Which of P, Q, G, T1 and T2 are needed: 6 electrons in 7 orbitals of AlN²⁺ at 1.96 Å

AlN²⁺, with its nuclei 1.96 Å apart along z. We keep 6 electrons in 7 localized RHF/cc-pVTZ orbitals, and freeze the other 12. Filled in the mean field: 1 = s(N), 2 = σ(Al–N), 3 = px(N). Empty: 4 = py(Al), 5 = px(Al), 6 = pz(Al), 7 = σ*(Al–N).

H = Σ h_pq E_pq + ½ Σ (pq|rs)(E_pq E_rs − δ_qr E_ps), where E_pq = a_p†a_q + b_p†b_q, and a and b annihilate up and down electrons. Our bounds are for this finite model, defined by these rounded integrals, with h_pq = h_qp, (pq|rs) = (qp|rs) = (rs|pq) and all others zero. Repulsion integrals under 10 were replaced by their mean field. All energies are in millihartree.
h11 = −4167, h22 = −3280, h33 = −3708, h44 = −1879, h55 = −1952, h66 = −1833, h77 = −3055, h12 = −316, h16 = 253, h17 = 30, h26 = −215, h27 = 741, h35 = 313, h67 = −15
(11|11) = 709, (11|22) = 449, (11|33) = 653, (11|44) = 215, (11|55) = 239, (11|66) = 219, (11|77) = 506, (22|22) = 477, (22|33) = 454, (22|44) = 294, (22|55) = 300, (22|66) = 286, (22|77) = 442, (33|33) = 670, (33|44) = 225, (33|55) = 253, (33|66) = 227, (33|77) = 488, (44|44) = 314, (44|55) = 276, (44|66) = 281, (44|77) = 267, (55|55) = 309, (55|66) = 280, (55|77) = 279, (66|66) = 339, (66|77) = 258, (77|77) = 458
(12|12) = 53, (13|13) = 126, (16|16) = 16, (17|17) = 75, (23|23) = 28, (24|24) = 34, (25|25) = 30, (26|26) = 32, (27|27) = 133, (35|35) = 27, (37|37) = 23, (45|45) = 17, (46|46) = 20, (47|47) = 34, (56|56) = 20, (57|57) = 35, (67|67) = 17
(11|16) = −80, (11|17) = 35, (11|26) = 42, (11|27) = −197, (11|35) = −96, (11|67) = 27, (22|12) = 56, (22|16) = −24, (22|17) = −48, (22|26) = 44, (22|27) = −73, (22|35) = −25, (22|67) = 26, (33|12) = 37, (33|16) = −69, (33|26) = 43, (33|27) = −173, (33|35) = −92, (33|67) = 35, (44|12) = 10, (44|17) = −27, (44|27) = 45, (44|35) = 13, (55|12) = 10, (55|17) = −25, (55|27) = 34, (55|35) = 12, (66|16) = 14, (66|17) = −26, (66|26) = −25, (66|27) = 34, (66|67) = −23, (77|12) = 35, (77|16) = −42, (77|17) = −24, (77|26) = 29, (77|27) = −114, (77|35) = −45, (77|67) = 24
(12|17) = −58, (12|27) = −20, (12|67) = 16, (13|15) = −31, (13|23) = 25, (13|36) = −13, (13|37) = −11, (13|56) = 10, (13|57) = 11, (16|27) = 38, (16|35) = 18, (17|67) = −11, (23|25) = 10, (23|37) = −16, (23|57) = 17, (24|47) = 33, (25|57) = 30, (26|27) = −11, (26|67) = 18, (27|35) = 49, (27|67) = −18

We want the energy E of the lowest singlet to within 0.7. In which order should the standard conditions be added, and which make others redundant? The variational 2-RDM (two-electron reduced density matrix) lower bound, or bootstrap, is a semidefinite program. Its unknowns are the one- and two-body moments (expectation values), and it minimizes ⟨H⟩ under conditions that the true state meets. The moments that it finds, the minimizer, need not be those of any state. They can be taken real, and averaged over spin rotations and the changes of orbitals' signs that leave H unchanged. They obey the sum rules ⟨N⟩ = 6, ⟨E_pq N⟩ = 6⟨E_pq⟩ and ⟨S²⟩ = 0, with ⟨b_p†a_q S₊⟩ = 0 since S₊ = Σ a_p†b_p annihilates a singlet. The usual conditions are ⟨O†O⟩ ≥ 0 for every O that removes two electrons (the P condition), adds two (Q) or moves one (G), and each splits into a singlet and a triplet block by the spin of O. We start with P alone. We leave aside doublet T2, which is by far the largest block. At each step we try several further conditions, and keep the cheapest that meets the target, or else the cheapest that gains at least half as much as the best.

For orbital 1, say, α1 = a1†a1, β1 = b1†b1, α1′ = 1 − α1, n1 = E11, m1 = 2 − n1, S1 is its spin, and z1, s1 and d1 project on zero, single and double occupation. A configuration lists the number of electrons in each orbital. The upper bound comes from a trial state, here the lowest singlet eigenvector, at −14703.724. Its main configurations, with their weights rounded down, are 2220000 88.4%, 2020002 3.4%, 2110101 1.8%, 2020011 1.1%, 2210100 1.0%, 1120011 1.0%. Numbers are computed in floating point unless they are called proved. Proved bounds are rounded outwards. Unproved energies and gains can be off by 1 in their last digit, as we round them so that they add up. Working uses the printed numbers, an expectation value given without working uses the unrounded moments, and a 0 may be a small number rounded.

Step 1. P alone gives −16530.171, which leaves a gap of 1826.447. We show a few of the moments, rounded, in units of 10⁻³. We mostly pick ones that differ a lot from the trial state's, or that a test below depends on.
moment | meaning | trial state | minimizer
m1 | holes in s(N) | 33 | −763
m3 | holes in px(N) | 38 | 1685
m1m2 | holes in s(N) times holes in σ(Al–N) | 19 | 2719
m1m3 | holes in s(N) times holes in px(N) | 3 | −1331
S1·S3 | spin correlation of s(N) and px(N) | 0 | 206
E21 | an electron from s(N) to σ(Al–N) | 57 | 268
E21m1 | an electron from s(N) to σ(Al–N), times holes in s(N) | 11 | −2454
Against the trial state, the minimizer changes the terms of H that move no electrons by −563.46. Among the others, it saves most on moving an electron from s(N) to σ(Al–N) (−350.69), then an electron from s(N) to σ*(Al–N) (−225.03), then an electron from σ(Al–N) to σ*(Al–N) (−201.22).

To find the numbered tests, we scan thousands of simple inequalities at the minimizer, and pick a few that it breaks, favouring short ones with a large estimated gain.

(1) This tests the amplitude for moving an electron from s(N) to σ(Al–N) with the G operators u = b1†a1 and v = b1†a2.
⟨u†u⟩ = ⟨α1β1′⟩ = ⟨½ m1 − z1⟩ = ½(−763) − (−196) = −185.5, which is already impossible
⟨v†v⟩ = ⟨β1′α2⟩ = ⟨½ m1 − ¼ m1m2 + ⅓ S1·S2⟩ = ½(−763) − ¼(2719) + ⅓(−28) ≈ −1071, which is already impossible
⟨u†v⟩ = ⟨a2†a1β1′⟩ = ⟨½ E21m1⟩ = ½(−2454) = −1227
For O = u + v, ⟨O†O⟩ = −185.5 + (−1071) + 2(−1227) = −3710.5, which is impossible. The trial state gives 30.

(2) This tests a diagonal element of Q on s(N) and px(N), with u = a1†b3†.
⟨u†u⟩ = ⟨α1′β3′⟩ = ⟨¼ m1m3 − ⅓ S1·S3⟩ = ¼(−1331) − ⅓(206) ≈ −401, which is impossible. The trial state gives 0.7.

Erdahl's T1 condition is ⟨O†O + OO†⟩ ≥ 0 for any sum O of products of three annihilators. The three-body terms cancel. T2 is like T1, but for products of a creator followed by two annihilators. Doublet or quartet limits O to that spin.
A condition's cost is its number of Lagrange multipliers: one for an equation or inequality, and r(r + 1)/2 for each spin block with r rows, which makes 3724 for P, Q and G. Its least eigenvalue is that of its matrix at the current minimizer, in the moments' units, with a row for each distinct product of operators. Its gain is the rise in the bound when we add it and solve again.
condition | cost | least eigenvalue | gain
singlet Q | 406 | −1831 | 1490.670
triplet Q | 231 | −499 | 820.521
singlet G | 1225 | −5427 | 1783.267
triplet G | 1225 | −2760 | 1552.937
doublet T1 | 6328 | −1838 | 1373.411
quartet T1 | 630 | −500 | 803.360
quartet T2 | 10878 | −2761 | 1152.288
We keep singlet Q, and the gap falls to 335.777.

Step 2.
moment | meaning | trial state | minimizer
m3 | holes in px(N) | 38 | 785
m1m2 | holes in s(N) times holes in σ(Al–N) | 19 | 1091
S2·S3 | spin correlation of σ(Al–N) and px(N) | −3 | −403
E72 | an electron from σ(Al–N) to σ*(Al–N) | −57 | −127
E72E21 | electrons from σ(Al–N) to σ*(Al–N) and from s(N) to σ(Al–N) | −8 | −1365

(3) An odd number of electrons in σ(Al–N), px(N) and σ*(Al–N) leaves a net spin. With Y = 2 m1 − m2 − m3 − n7 + 1 and T = S2 + S3 − S7, Y + 2Tz is odd, so its square is at least 1, and averaging over rotations gives 3Y² + 4T² ≥ 3.
⟨Y²⟩ = ⟨1 + 8 m1 − m2 − m3 − n7 + 8 z1 + 2 z2 + 2 z3 + 2 d7 − 4 m1m2 − 4 m1m3 − 4 m1n7 + 2 m2m3 + 2 m2n7 + 2 m3n7⟩ = 1000 + 8(132) − 461 − 785 − 602 + 8(11) + 2(147) + 2(15) + 2(172) − 4(1091) − 4(395) − 4(936) + 2(−955) + 2(35) + 2(443) = −9678
⟨T²⟩ = ⟨¾ s2 + ¾ s3 + ¾ s7 + 2 S2·S3 − 2 S2·S7 − 2 S3·S7⟩ = ¾(167) + ¾(754) + ¾(257) + 2(−403) − 2(180) − 2(−64) = −154.5
⟨3Y² + 4T² − 3⟩ = 3(−9678) + 4(−154.5) − 3000 = −32652, which is impossible. The trial state gives 1749.

(4) This tests the spins and occupations of s(N), σ(Al–N) and σ*(Al–N) with the T2 operators u = a2†a1a7, v = b2†a1b1 and w = b2†a1b7, writing (u,v) for ⟨u†v + vu†⟩.
(u,u) = ⟨α1α2′α7 + α1′α2α7′⟩ = ⟨½ m1 − ¼ m1m2 − ¼ m1n7 + ¼ m2n7 − ⅓ S1·S2 + ⅓ S1·S7 − ⅓ S2·S7⟩ = ½(132) − ¼(1091) − ¼(936) + ¼(35) − ⅓(200) + ⅓(−200) − ⅓(180) ≈ −625, which is already impossible
(v,v) = ⟨α1β1β2′ + α1′β1′β2⟩ = ⟨½ m2 + z1 − ½ m1m2⟩ = ½(461) + 11 − ½(1091) = −304, which is already impossible
(w,w) = ⟨α1β2′β7 + α1′β2β7′⟩ = ⟨½ m1 − ¼ m1m2 − ¼ m1n7 + ¼ m2n7 + ⅓ S1·S2 − ⅓ S1·S7 − ⅓ S2·S7⟩ = ½(132) − ¼(1091) − ¼(936) + ¼(35) + ⅓(200) − ⅓(−200) − ⅓(180) ≈ −359, which is already impossible
(u,v) = ⟨a7†b2†b1a2⟩ = ⟨−⅙ E71m2 + ⅓ E72E21⟩ = −⅙(−1362) + ⅓(−1365) = −228
(u,w) = ⟨a2†b7†b2a7⟩ = ⟨−⅔ S2·S7⟩ = −⅔(180) = −120
(v,w) = ⟨−b7†b1α1′ + b7†b1β2′⟩ = ⟨−½ E71m1 + ⅙ E71m2 + ⅙ E72E21⟩ = −½(14) + ⅙(−1362) + ⅙(−1365) = −461.5
For O = u + v + w, (O,O) = −625 + (−304) + (−359) + 2(−228) + 2(−120) + 2(−461.5) = −2907, which is impossible. The trial state gives 196.

condition | cost | least eigenvalue | gain
triplet Q | 231 | −390 | 119.392
singlet G | 1225 | −1164 | 330.506
triplet G | 1225 | −345 | 133.922
doublet T1 | 6328 | −587 | 285.931
quartet T1 | 630 | −481 | 159.377
quartet T2 | 10878 | −654 | 290.305
We keep singlet G, and the gap falls to 5.271.

Step 3. The unit is now 10⁻⁴.
moment | meaning | trial state | minimizer
m3 | holes in px(N) | 376 | 790
z1 | s(N) empty | 42 | 81
m1n5 | holes in s(N) times electrons in px(Al) | 26 | 101
S3·S6 | spin correlation of px(N) and pz(Al) | 1 | −124
E72 | an electron from σ(Al–N) to σ*(Al–N) | −573 | −564

(5) This tests the amplitude for moving two electrons from s(N) and pz(Al) to σ(Al–N) and σ*(Al–N) with the T2 operators u = b1†a1a2, v = b1†a1a6 and w = b1†a2a7.
(u,u) = ⟨α1β1′α2 + α1′β1α2′⟩ = ⟨½ m1 − z1 + ⅔ S1·S2⟩ = ½(372) − 81 + ⅔(−123) = 23
(v,v) = ⟨α1β1′α6 + α1′β1α6′⟩ = ⟨½ m1 − z1 + ⅔ S1·S6⟩ = ½(372) − 81 + ⅔(−47) ≈ 74
(w,w) = ⟨β1′α2α7 + β1α2′α7′⟩ = ⟨½ m2 − ¼ m1m2 + ¼ m1n7 − ¼ m2n7 + ⅓ S1·S2 + ⅓ S1·S7 + ⅓ S2·S7⟩ = ½(1521) − ¼(285) + ¼(458) − ¼(2306) + ⅓(−123) + ⅓(−24) + ⅓(−178) ≈ 119
(u,v) = ⟨−a6†a2α1′ + a6†a2β1′⟩ = ⟨⅙ E62m1 − ⅓ E61E12⟩ = ⅙(26) − ⅓(−32) = 15
(u,w) = ⟨−a7†a1β1′ + a7†a1α2′⟩ = ⟨−½ E71m1 + ⅙ E71m2 + ⅙ E72E21⟩ = −½(90) + ⅙(−30) + ⅙(−148) ≈ −75
(v,w) = ⟨a2†a7†a6a1⟩ = ⟨⅙ E21E76 − ⅙ E71E26⟩ = ⅙(−421) − ⅙(185) = −101
For O = u + v + w, (O,O) = 23 + 74 + 119 + 2(15) + 2(−75) + 2(−101) = −106, which is impossible. The trial state gives 53.

(6) This tests the spins and occupations of s(N), px(N) and px(Al) with the T1 operators u = b1a3a5, v = a1a3b5 and w = a1b3a5.
(u,u) = ⟨β1α3α5 + β1′α3′α5′⟩ = ⟨½ n5 + ¼ m1m3 − ¼ m1n5 − ¼ m3n5 − ⅓ S1·S3 − ⅓ S1·S5 + ⅓ S3·S5⟩ = −10, which is already impossible
(v,v) = ⟨α1α3β5 + α1′α3′β5′⟩ = ⟨½ n5 + ¼ m1m3 − ¼ m1n5 − ¼ m3n5 + ⅓ S1·S3 − ⅓ S1·S5 − ⅓ S3·S5⟩ = 172
(w,w) = ⟨α1β3α5 + α1′β3′α5′⟩ = ⟨½ n5 + ¼ m1m3 − ¼ m1n5 − ¼ m3n5 − ⅓ S1·S3 + ⅓ S1·S5 − ⅓ S3·S5⟩ = 180
(u,v) = ⟨−a1†b5†b1a5⟩ = ⟨⅔ S1·S5⟩ = 14
(u,w) = ⟨−a1†b3†b1a3⟩ = ⟨⅔ S1·S3⟩ = 6
(v,w) = ⟨−a3†b5†b3a5⟩ = ⟨⅔ S3·S5⟩ = −175
For O = 2u − v − w, (O,O) = 4(−10) + 172 + 180 − 4(14) − 4(6) + 2(−175) = −118, which is impossible. The trial state gives 39.

condition | cost | least eigenvalue | gain
triplet Q | 231 | −18 | 0.206
triplet G | 1225 | −88 | 1.713
doublet T1 | 6328 | −108 | 2.516
quartet T1 | 630 | −23 | 0.492
quartet T2 | 10878 | −112 | 2.926
The last addition has cut the gain of triplet Q from 119.392 to 0.206. We keep triplet G, and the gap falls to 3.558.

Step 4.
moment | meaning | trial state | minimizer
m3 | holes in px(N) | 376 | 595
m1n7 | holes in s(N) times electrons in σ*(Al–N) | 426 | 466
S3·S5 | spin correlation of px(N) and px(Al) | −240 | −264
S3·S6 | spin correlation of px(N) and pz(Al) | 1 | −50
E72 | an electron from σ(Al–N) to σ*(Al–N) | −573 | −568
Against the trial state, the minimizer changes the terms of H that move no electrons by +11.96. Among the others, it saves most on moving an electron from σ(Al–N) to σ*(Al–N) (−3.71), then an electron from pz(Al) to σ*(Al–N) (−2.73), then two electrons from σ(Al–N) and px(N) to px(Al) and σ*(Al–N) (−2.28).

(7) X = α6 + α7 − α1′ takes integer values, so X(X − 1) ≥ 0.
⟨½X(X − 1)⟩ = ⟨α1′ − α1′α6 − α1′α7 + α6α7⟩ = 175 − 79 − 113 + 10 = −7, which is impossible. The trial state gives 0.3.

(8) This tests the amplitude for moving two electrons from σ(Al–N) and px(Al) to px(N) and σ*(Al–N) with the T2 operators u = b5†a3a5, v = b7†a2a5 and w = b7†a5a7.
(u,u) = ⟨α3α5β5′ + α3′α5′β5⟩ = ⟨½ n5 − d5 + ⅔ S3·S5⟩ = −4, which is already impossible
(v,v) = ⟨α2α5β7′ + α2′α5′β7⟩ = ⟨½ n5 − ¼ m2n5 + ¼ m2n7 − ¼ n5n7 + ⅓ S2·S5 + ⅓ S2·S7 + ⅓ S5·S7⟩ = 526
(w,w) = ⟨α5α7β7′ + α5′α7′β7⟩ = ⟨½ n7 − d7 + ⅔ S5·S7⟩ = 255
(u,v) = ⟨−a3†b7†b5a2⟩ = ⟨−⅓ E32E75 − ⅙ E72E35⟩ = 44
(u,w) = ⟨a7†b5†b7a3⟩ = ⟨⅙ E53n7 + ⅓ E73E57⟩ = −19
(v,w) = ⟨−a7†a2α5 + a7†a2β7⟩ = ⟨½ E72n7 − ⅙ E72n5 + ⅙ E52E75⟩ = 46
For O = 9u − v + w, (O,O) = 81(−4) + 526 + 255 − 18(44) + 18(−19) − 2(46) = −769, which is impossible. The trial state gives 383.

condition | cost | least eigenvalue | gain
triplet Q | 231 | −5.0 | 0.088
doublet T1 | 6328 | −26 | 0.995
quartet T1 | 630 | −11 | 0.300
quartet T2 | 10878 | −26 | 1.291
We keep doublet T1, and the gap falls to 2.563.

Step 5.
moment | meaning | trial state | minimizer
m3 | holes in px(N) | 376 | 510
n7 | electrons in σ*(Al–N) | 1373 | 1490
m1m3 | holes in s(N) times holes in px(N) | 26 | 16
S1·S3 | spin correlation of s(N) and px(N) | −2 | −7
E72E53 | electrons from σ(Al–N) to σ*(Al–N) and from px(N) to px(Al) | −2551 | −2811

(9) This tests the amplitude for moving an electron from s(N) to σ*(Al–N) with the Q operators u = b1†b3†, v = b3†b7† and w = b3†b6†.
⟨u†u⟩ = ⟨β1′β3′⟩ = ⟨¼ m1m3 + ⅓ S1·S3⟩ = ¼(16) + ⅓(−7) ≈ 1.7
⟨v†v⟩ = ⟨β3′β7′⟩ = ⟨½ m3 − ¼ m3n7 + ⅓ S3·S7⟩ = ½(510) − ¼(396) + ⅓(11) ≈ 160
⟨w†w⟩ = ⟨β3′β6′⟩ = ⟨½ m3 − ¼ m3n6 + ⅓ S3·S6⟩ = ½(510) − ¼(64) + ⅓(−19) ≈ 233
⟨u†v⟩ = ⟨b7†b1β3′⟩ = ⟨⅙ E71m3 + ⅙ E73E31⟩ = ⅙(88) + ⅙(41) = 21.5
⟨u†w⟩ = ⟨b6†b1β3′⟩ = ⟨⅙ E61m3 + ⅙ E63E31⟩ = ⅙(−75) + ⅙(−8) ≈ −13.8
⟨v†w⟩ = ⟨−b7†b6β3′⟩ = ⟨−⅙ E76m3 − ⅙ E73E36⟩ = −⅙(−106) − ⅙(−81) ≈ 31
For O = 13u − 2v + w, ⟨O†O⟩ = 169(1.7) + 4(160) + 233 − 52(21.5) + 26(−13.8) − 4(31) = −440.5, which is impossible. The trial state gives 368.

condition | cost | least eigenvalue | gain
triplet Q | 231 | −4.9 | 0.068
quartet T1 | 630 | −3.9 | 0.079
quartet T2 | 10878 | −7.4 | 0.380
We keep quartet T2, and the gap falls to 2.183.

We stop here, at our limit of five steps.

The bound falls short of the target.

T2′ extends T2 by letting each of its two squares add its own single annihilators, on any of the same orbitals, to O.
We are left with singlet P, triplet P, singlet Q, singlet G, triplet G, doublet T1 and quartet T2, which cost 20699 and leave 2.183. For comparison, P, Q and G leave 3.470, and all nine blocks leave 2.142. Adding all of T2′ to those, at a cost of 74781, would leave 0.274.

For the conditions that we kept, the Lagrange multipliers write H as a constant plus terms with nonnegative expectation values (a sum-of-squares certificate, too long to print). Rounding them and the trial state, checking in exact arithmetic and rounding the result outwards proves −14705.908 ≤ E ≤ −14703.723.
Evaluating the certificate in the trial state shows where the remaining gap is, rounded so as to add up: 0.110 in singlet P, 0.037 in triplet P, 0.078 in singlet Q, 1.342 in singlet G, 0.137 in triplet G, 0.158 in doublet T1 and 0.321 in quartet T2.